Ground-state phase diagram of the 4-state Potts model on the stuffed kagome lattice

The infinite stuffed kagome lattice consists of the integer points (x, y), of type A where x and y are both even and B elsewhere, with metric R² = x² + xy + y². Each site has one of 4 colours s, and H = Σ J δ(sᵢ, sⱼ), counting each pair once, with couplings labelled by symmetry class.

class | R² | example | pairs per site
1 | 1 | (0,0) to (1,0), A–B | 3/2
1′ | 1 | (1,0) to (0,1), B–B | 3/2
3′ | 4 | (0,0) to (2,0), A–A | 3/4

Bound the ground-state energy per site, E₀, for all real J₁, J₁′ and J₃′.

With spatial averages P = ⟨δ(sᵢ, sⱼ)⟩, the energy per site is E = (3/2)J₁P₁ + (3/2)J₁′P₁′ + (3/4)J₃′P₃′. An inequality that holds in every state of a small cluster can be averaged over all the cluster's symmetry images. That makes it a linear constraint on these moments in any configuration, periodic or not. Below, a, b, c, … are the values on a cluster's sites, in order, and brackets give the classes of their pairs.

On the straight row a (0,0), b (1,0), c (2,0) [ab, bc in class 1; ac in 3′], weights 1, −1, 1 give ⟨Σ N²⟩ = 3 − 4P₁ + 2P₃′ ≥ 1, or L₁ = 1 − 2P₁ + P₃′ ≥ 0. Here N is the total weight of the sites of one colour, and 4 integers with a given sum have the least Σ N² when as equal as possible.
On the equilateral triangle a (0,0), b (1,0), c (0,1) [ab, ac in 1; bc in 1′], weights −1, 1, 1 give ⟨Σ N²⟩ = 3 − 4P₁ + 2P₁′ ≥ 1, or L₂ = 1 − 2P₁ + P₁′ ≥ 0.
On a (0,0), b (1,0), c (2,0), d (0,1), e (1,1), f (0,2), with [ab] for δ(a, b), add these lines, whose means follow the arrows:
  −2([ab] + [ad] + [bc] + [ce] + [df] + [ef]) → −12P₁
  −([bd] + [be] + [de]) → −3P₁′
  4([ac] + [af] + [cf]) → 12P₃′
Over 4⁶ states the least sum is −7, so L₃ = 7 − 12P₁ − 3P₁′ + 12P₃′ ≥ 0.
On the sites of L₃, add:
  −2([ab] + [ad] + [bc] + [ce] + [df] + [ef]) → −12P₁
  4([bd] + [be] + [de]) → 12P₁′
  −([ac] + [af] + [cf]) → −3P₃′
Over 4⁶ states the least sum is −7, so L₄ = 7 − 12P₁ + 12P₁′ − 3P₃′ ≥ 0.

These, with the obvious P₁ ≥ 0, P₁′ ≥ 0, 1 − P₁′ ≥ 0, P₃′ ≥ 0 and 1 − P₃′ ≥ 0, enclose a polytope with 12 vertices. As E is linear, its least value at a vertex bounds E₀ from below.

vertex | k with Lₖ = 0 | P₁ | P₁′ | P₃′ | E
I | 1, 2 | 1 | 1 | 1 | (6J₁ + 6J₁′ + 3J₃′)/4
II | 2, 4 | 2/3 | 1/3 | 1 | (4J₁ + 2J₁′ + 3J₃′)/4
III | 4 | 1/3 | 0 | 1 | (2J₁ + 3J₃′)/4
IV | – | 0 | 1 | 1 | (6J₁′ + 3J₃′)/4
V | – | 0 | 0 | 1 | 3J₃′/4
VI | 1, 3 | 2/3 | 1 | 1/3 | (4J₁ + 6J₁′ + J₃′)/4
VII | 1, 3 | 1/2 | 1/3 | 0 | (3J₁ + 2J₁′)/4
VIII | 2, 4 | 1/2 | 0 | 1/3 | (3J₁ + J₃′)/4
IX | 1, 2 | 1/2 | 0 | 0 | 3J₁/4
X | 3 | 1/3 | 1 | 0 | (J₁ + 3J₁′)/2
XI | – | 0 | 1 | 0 | 3J₁′/2
XII | – | 0 | 0 | 0 | 0

Periodic structures realize these:
I: colour 1 everywhere.
II: colour 1 at (0,1); otherwise colour 2, with periods (2,0), (0,2) (4-site cell).
III: colour 1 at (0,1); colour 2 at (1,0); otherwise colour 3, with periods (2,0), (0,2) (4-site cell).
IV: colour 1 on type A and colour 2 on type B.
V: colour 1 at (0,0); colour 2 at (0,1); colour 3 at (1,0); otherwise colour 4, with periods (2,0), (0,2) (4-site cell).
VI: colour 1 at (0,0); otherwise colour 2, with periods (2,2), (−2,4) (12-site √3×√3 cell).
VII: colour 1 at (0,0), (1,3); colour 2 at (1,0), (2,0), (2,1); otherwise colour 3, with periods (2,2), (−2,4) (12-site √3×√3 cell).
VIII: colour 1 at (1,0); colour 2 at (2,1), (1,3); colour 3 at (0,0), (0,1), (3,1), (1,2); otherwise colour 4, with periods (2,2), (−2,4) (12-site √3×√3 cell).
IX: colour 1 at (0,0), (1,0), (2,1), (1,3); colour 2 at (0,1), (3,1), (0,2), (1,2); otherwise colour 3, with periods (2,2), (−2,4) (12-site √3×√3 cell).
X: colour 1 at (0,0); colour 2 at (2,0); otherwise colour 3, with periods (2,2), (−2,4) (12-site √3×√3 cell).
XI: colour 1 at (0,0); colour 2 at (2,0); colour 3 at (0,2); otherwise colour 4, with periods (2,2), (−2,4) (12-site √3×√3 cell).
XII: colour 1 where x + 2y ≡ 0 mod 6; colour 2 for 3; colour 3 for 1, 4; otherwise colour 4 (12-site √3×√3 cell).

As all 12 are realized, the bound is always exact. A realized vertex is a ground state wherever no adjacent vertex (in brackets) is lower, for example:
VI: J₁ + J₃′ ≥ 0 (I), J₁ + 4J₁′ + J₃′ ≤ 0 (VII), 2J₁ + J₃′ ≤ 0 (X).
VII: J₁ + 4J₁′ + J₃′ ≥ 0 (VI), J₁′ ≤ 0 (IX), 4J₁′ ≥ J₁ (X).
VIII: J₁ + 2J₁′ + 2J₃′ ≥ 0 (II), 2J₃′ ≥ J₁ (III), J₃′ ≤ 0 (IX).
IX: J₁ + 2J₁′ + J₃′ ≥ 0 (I), J₁′ ≥ 0 (VII), J₃′ ≥ 0 (VIII), J₁ ≤ 0 (XII).
X: 2J₁ + J₃′ ≥ 0 (VI), J₁ ≥ 4J₁′ (VII), J₁ ≤ 0 (XI).
XI: J₃′ ≥ 0 (IV), J₁ ≥ 0 (X), J₁′ ≤ 0 (XII).
XII: J₃′ ≥ 0 (V), J₁ ≥ 0 (IX), J₁′ ≥ 0 (XI).

The last table starts from the box in which each moment has its own range, and admits the Lₖ by cluster size. It counts the region's vertices and those that a structure realizes. The searches whose results were kept took 0.03 s, with candidate clusters and inequalities already listed.

inequalities | vertices | realized | relative volume
none | 8 | 5 | 1.53
up to 3 sites | 8 | 6 | 1.02
up to 6 sites | 12 | 12 | 1.00